Rabi model with a Stark term: which of two sectors lies lower

A doublet (σz = ±1, σ₊ = σ₋† = |↑⟩⟨↓|) couples to an untruncated oscillator a. In units of a's quantum,
H = a†a + 1.5σz + 0.25σz a†a + 0.8(a + a†)(σ₊ + σ₋).
E₁ is the lowest energy among the states that H connects to |0,↓⟩ (no quanta), and E₂ the same for |0,↑⟩. Enclose E₂ − E₁.

Bounds are rounded outwards (lower ones down, upper ones up), and pivots are rounded down. Gaps come from the printed numbers.

First sector. aσ₊ annihilates |0,↓⟩, and a†σ₊ and a†σ₋ alternately generate |0,↓⟩, |1,↑⟩, |2,↓⟩, |3,↑⟩, |4,↓⟩, …. In this chain d(n) = ⟨n|H|n⟩ and β(n) = ⟨n−1|H|n⟩², counting sites from 0.
|2j,↓⟩: d(2j) = 2j − 1.5 − 0.25(2j) = 1.5j − 1.5, β(2j) = 0.64(2j).
|2j+1,↑⟩: d(2j+1) = (2j+1) + 1.5 + 0.25(2j+1) = 2.5j + 2.75, β(2j+1) = 0.64(2j+1).
Thus d = −1.5, 2.75, 0, 5.25, 1.5, 7.75, 3, 10.25, … and β = 0, 0.64, 1.28, 1.92, 2.56, 3.2, 3.84, 4.48, ….

Second sector. aσ₋ annihilates |0,↑⟩, and a†σ₋ and a†σ₊ alternately generate |0,↑⟩, |1,↓⟩, |2,↑⟩, |3,↓⟩, |4,↑⟩, ….
|2j,↑⟩: d(2j) = 2j + 1.5 + 0.25(2j) = 2.5j + 1.5, β(2j) = 0.64(2j).
|2j+1,↓⟩: d(2j+1) = (2j+1) − 1.5 − 0.25(2j+1) = 1.5j − 0.75, β(2j+1) = 0.64(2j+1).
Thus d = 1.5, −0.75, 4, 0.75, 6.5, 2.25, 9, 3.75, … and β = 0, 0.64, 1.28, 1.92, 2.56, 3.2, 3.84, 4.48, ….

In the first sector, ψ = (50, −11, 9, −2) has Σψ² = 2706 and Σdψ² = −3750 + 332.75 + 21 = −3396.25, and the links subtract 2(550√0.64 + 99√1.28 + 18√1.92) ≥ 1153.8, so ⟨H⟩ ≤ (−3396.25 − 1153.8)/2706 ≤ −1.681. For any weight q > 0, a link can lower the energy by at most qψ(n)² + (β/q)ψ(n−1)², by a completed square. So H ≥ diag R, with R(n) = d(n) − q(n) − β(n+1)/q(n+1) and q(0) = 0. In the second sector, q(2j) = 2j and q(2j+1) = 0.4(2j+1) give
R(2j) = 2.5j + 1.5 − 2j − 1.6 = 0.5j − 0.1,
R(2j+1) = 1.5j − 0.75 − 0.4(2j+1) − 0.64 = 0.7j − 1.79.
Beyond site 4, R(n) ≥ R(5) = −0.39 ≥ x = −1.292, so there the pivots of H − x, eliminated inwards by p(n) = d(n) − x − β(n+1)/p(n+1), are at least q(n). From q(5) = 2, rounding down:
p(4): 7.792 − 3.2/2 → 6.192
p(3): 2.042 − 2.56/6.192 → 1.628
p(2): 5.292 − 1.92/1.628 → 4.112
p(1): 0.542 − 1.28/4.112 → 0.23
p(0): 2.792 − 0.64/0.23 → 0.009
All are positive, so E₂ ≥ −1.292 > −1.681 ≥ E₁.

Conversely, for E₂, ψ = (14, −50, 14, −11, 2) has Σψ² = 3017 and Σdψ² = 294 − 1875 + 784 + 90.75 + 26 = −680.25, and the links subtract 2(700√0.64 + 700√1.28 + 154√1.92 + 22√2.56) ≥ 3201, so ⟨H⟩ ≤ (−680.25 − 3201)/3017 ≤ −1.286. For E₁, q(2j) = 0.625(2j) and q(2j+1) = 2j+1 give
R(2j) = 1.5j − 1.5 − 0.625(2j) − 0.64 = 0.25j − 2.14,
R(2j+1) = 2.5j + 2.75 − (2j+1) − 1.024 = 0.5j + 0.726.
Beyond site 3, R(n) ≥ R(4) = −1.64 ≥ x = −1.685, and from q(4) = 2.5:
p(3): 6.935 − 2.56/2.5 → 5.911
p(2): 1.685 − 1.92/5.911 → 1.36
p(1): 4.435 − 1.28/1.36 → 3.493
p(0): 0.185 − 0.64/3.493 → 0.001
Hence 0.389 ≤ E₂ − E₁ ≤ −1.286 + 1.685 = 0.399.

With more digits, and the two gaps' sum relative to the splitting of about 0.394:
last site kept | E₁ | E₂ | both gaps/splitting | decided | time
1 | [−1.89, −1.64] | [−1.60, −1.00] | 2.2 | yes | 5 ms
2 | [−1.698, −1.674] | [−1.321, −1.229] | 0.29 | yes | 4 ms
4 | [−1.68330, −1.68294] | [−1.2908, −1.2870] | 0.011 | yes | 5 ms
5 | [−1.683128, −1.683104] | [−1.28936, −1.28887] | 0.0013 | yes | 7 ms
7 | [−1.68312443, −1.68312423] | [−1.2891584, −1.2891538] | 1.2e-5 | yes | 6 ms
So 0.3939658 ≤ E₂ − E₁ ≤ 0.3939707 from the last row, against 0.75 without the coupling. The last row's upper states have ⟨a†a⟩ ≈ 0.122 and ⟨σz⟩ ≈ −0.900, against ⟨a†a⟩ ≈ 1.09 and ⟨σz⟩ ≈ −0.736 (uncertified).

With the couplings scaled by λ:
λ | E₂ − E₁
0.25 | [0.724, 0.725]
0.5 | [0.652, 0.653]
0.75 | [0.538, 0.539]
1 | [0.393, 0.394]
1.25 | [0.237, 0.238]
1.5 | [0.105, 0.106]
2 | [0.00718, 0.00719]